Sobolev-type inequalities for a cubic-plus-quartic potential on the half-line

(a) A particle on the half-line x > 0, with ψ(0) = 0, has H = −d²/dx² + V with V = x⁴/2 + 2x³ (ħ²/2m = 1). E₀ is its lowest energy. Bound E₀ from below by integrals over the classically allowed region.
(b) As in (a), with V = x⁴ + 2x³.
(c) As in (a), with V = 9x⁴ + 2x³.

Bounds are rounded outwards (lower ones down, upper ones up), and integrals are rounded up. Gaps and percentages come from the rounded numbers as printed.

(a) Writing ψ = xf(x) makes f a radial function in 3 dimensions, with ∇²f = f″ + 2f′/x and weight x².

On the line, a well −v binds with energy at most κ², where κ^(2p − 1) = Cₚ∫vᵖ, C₁ = 1/2, C₂ = 3/16 and C₃ = 5/36 (Keller's sharp form of Sobolev's inequality). In the variable ln x, H ≥ μ says that the well x²(μ − V) binds with κ ≤ 1/2. V increases, so for μ = V(R) it is enough that Cₚ∫x^(2p − 1)(μ − V)ᵖ dx over (0, R) is at most (1/2)^(2p − 1).

With x = Rs, μ − V = a(1 − s⁴) + b(1 − s³), where a = R⁴/2 and b = 2R³. Let Iₚ = ∫x^(2p − 1)(μ − V)ᵖ over (0, R).

I₁ = R²(a/3 + 3b/10) = R⁶/6 + 3R⁵/5. At R = 1.05, with each term rounded up, that is at most 0.2234 + 0.7658 = 0.9892, within the allowed 1, so E₀ ≥ (1/2)·1.05⁴ + 2·1.05³ > 2.923.

I₂ = R⁴(a²/12 + 45ab/308 + 9b²/140) = R¹²/48 + 45R¹¹/308 + 9R¹⁰/35. At R = 1.04, with each term rounded up, that is at most 0.0334 + 0.225 + 0.3807 = 0.6391, within the allowed 2/3, so E₀ ≥ (1/2)·1.04⁴ + 2·1.04³ > 2.834.

I₃ = R⁶(8a³/315 + 1532a²b/23205 + 179ab²/3120 + b³/60) = R¹⁸/315 + 766R¹⁷/23205 + 179R¹⁶/1560 + 2R¹⁵/15. At R = 0.95, with each term rounded up, that is at most 0.0013 + 0.0139 + 0.0506 + 0.0618 = 0.1276, within the allowed 9/40, so E₀ ≥ (1/2)·0.95⁴ + 2·0.95³ > 2.122.

Upper bound. The mean energy of any trial state is at least E₀. The state f = e^(−a²x²/2) has ⟨xⁿ⁺²⟩/⟨xⁿ⟩ = (n + 3)/(2a²) and ⟨x⟩ = 2/(√π·a), and kinetic energy 3a²/2. So ⟨H⟩ = 3a²/2 + 15/(8a⁴) + 8/(√π·a³), which has a minimum near a = 1.44, and a = 7/5 gives E₀ ≤ 147/50 + 9375/19208 + 1000/(343√π) < 5.073.

So 2.923 ≤ E₀ ≤ 5.073, a gap of 43% of the zero-point energy. Numerically (uncertified) E₀ ≈ 5.0315. On the same scale the lower bounds 2.923, 2.834 and 2.122 miss it by 42%, 44% and 58%, and the upper by 0.82%.

(b) With x = Rs, μ − V = a(1 − s⁴) + b(1 − s³), where a = R⁴ and b = 2R³.

I₁ = R²(a/3 + 3b/10) = R⁶/3 + 3R⁵/5. At R = 1, with each term rounded up, that is at most 0.3334 + 0.6 = 0.9334, within the allowed 1, so E₀ ≥ 1 + 2 = 3.

I₂ = R⁴(a²/12 + 45ab/308 + 9b²/140) = R¹²/12 + 45R¹¹/154 + 9R¹⁰/35. At R = 1, with each term rounded up, that is at most 0.0834 + 0.2923 + 0.2572 = 0.6329, within the allowed 2/3, so E₀ ≥ 1 + 2 = 3.

I₃ = R⁶(8a³/315 + 1532a²b/23205 + 179ab²/3120 + b³/60) = 8R¹⁸/315 + 3064R¹⁷/23205 + 179R¹⁶/780 + 2R¹⁵/15. At R = 0.94, with each term rounded up, that is at most 0.0084 + 0.0462 + 0.0853 + 0.0528 = 0.1927, within the allowed 9/40, so E₀ ≥ 0.94⁴ + 2·0.94³ > 2.441.

Upper bound. The state f = e^(−a²x²/2) has ⟨xⁿ⁺²⟩/⟨xⁿ⟩ = (n + 3)/(2a²) and ⟨x⟩ = 2/(√π·a), and kinetic energy 3a²/2. So ⟨H⟩ = 3a²/2 + 15/(4a⁴) + 8/(√π·a³), which has a minimum near a = 1.51, and a = 3/2 gives E₀ ≤ 27/8 + 20/27 + 64/(27√π) < 5.454.

So 3.000 ≤ E₀ ≤ 5.454, a gap of 45% of the zero-point energy. Numerically (uncertified) E₀ ≈ 5.4174. On the same scale the lower bounds 3.000, 3.000 and 2.441 miss it by 45%, 45% and 55%, and the upper by 0.68%.

(c) With x = Rs, μ − V = a(1 − s⁴) + b(1 − s³), where a = 9R⁴ and b = 2R³.

I₁ = R²(a/3 + 3b/10) = 3R⁶ + 3R⁵/5. At R = 0.8, with each term rounded up, that is at most 0.7865 + 0.1967 = 0.9832, within the allowed 1, so E₀ ≥ 9·0.8⁴ + 2·0.8³ = 2944/625 > 4.71.

I₂ = R⁴(a²/12 + 45ab/308 + 9b²/140) = 27R¹²/4 + 405R¹¹/154 + 9R¹⁰/35. At R = 0.79, with each term rounded up, that is at most 0.3989 + 0.1968 + 0.0244 = 0.6201, within the allowed 2/3, so E₀ ≥ 9·0.79⁴ + 2·0.79³ > 4.49.

I₃ = R⁶(8a³/315 + 1532a²b/23205 + 179ab²/3120 + b³/60) = 648R¹⁸/35 + 82728R¹⁷/7735 + 537R¹⁶/260 + 2R¹⁵/15. At R = 0.75, with each term rounded up, that is at most 0.1044 + 0.0804 + 0.0208 + 0.0018 = 0.2074, within the allowed 9/40, so E₀ ≥ 9·0.75⁴ + 2·0.75³ = 945/256 > 3.69.

Upper bound. The state f = e^(−a²x²/2) has ⟨xⁿ⁺²⟩/⟨xⁿ⟩ = (n + 3)/(2a²) and ⟨x⟩ = 2/(√π·a), and kinetic energy 3a²/2. So ⟨H⟩ = 3a²/2 + 135/(4a⁴) + 8/(√π·a³), which has a minimum near a = 1.94, and a = 2 gives E₀ ≤ 6 + 135/64 + 1/√π = 519/64 + 1/√π < 8.68.

So 4.71 ≤ E₀ ≤ 8.68, a gap of 46% of the zero-point energy. Numerically (uncertified) E₀ ≈ 8.555. On the same scale the lower bounds 4.71, 4.49 and 3.69 miss it by 45%, 48% and 57%, and the upper by 1.5%.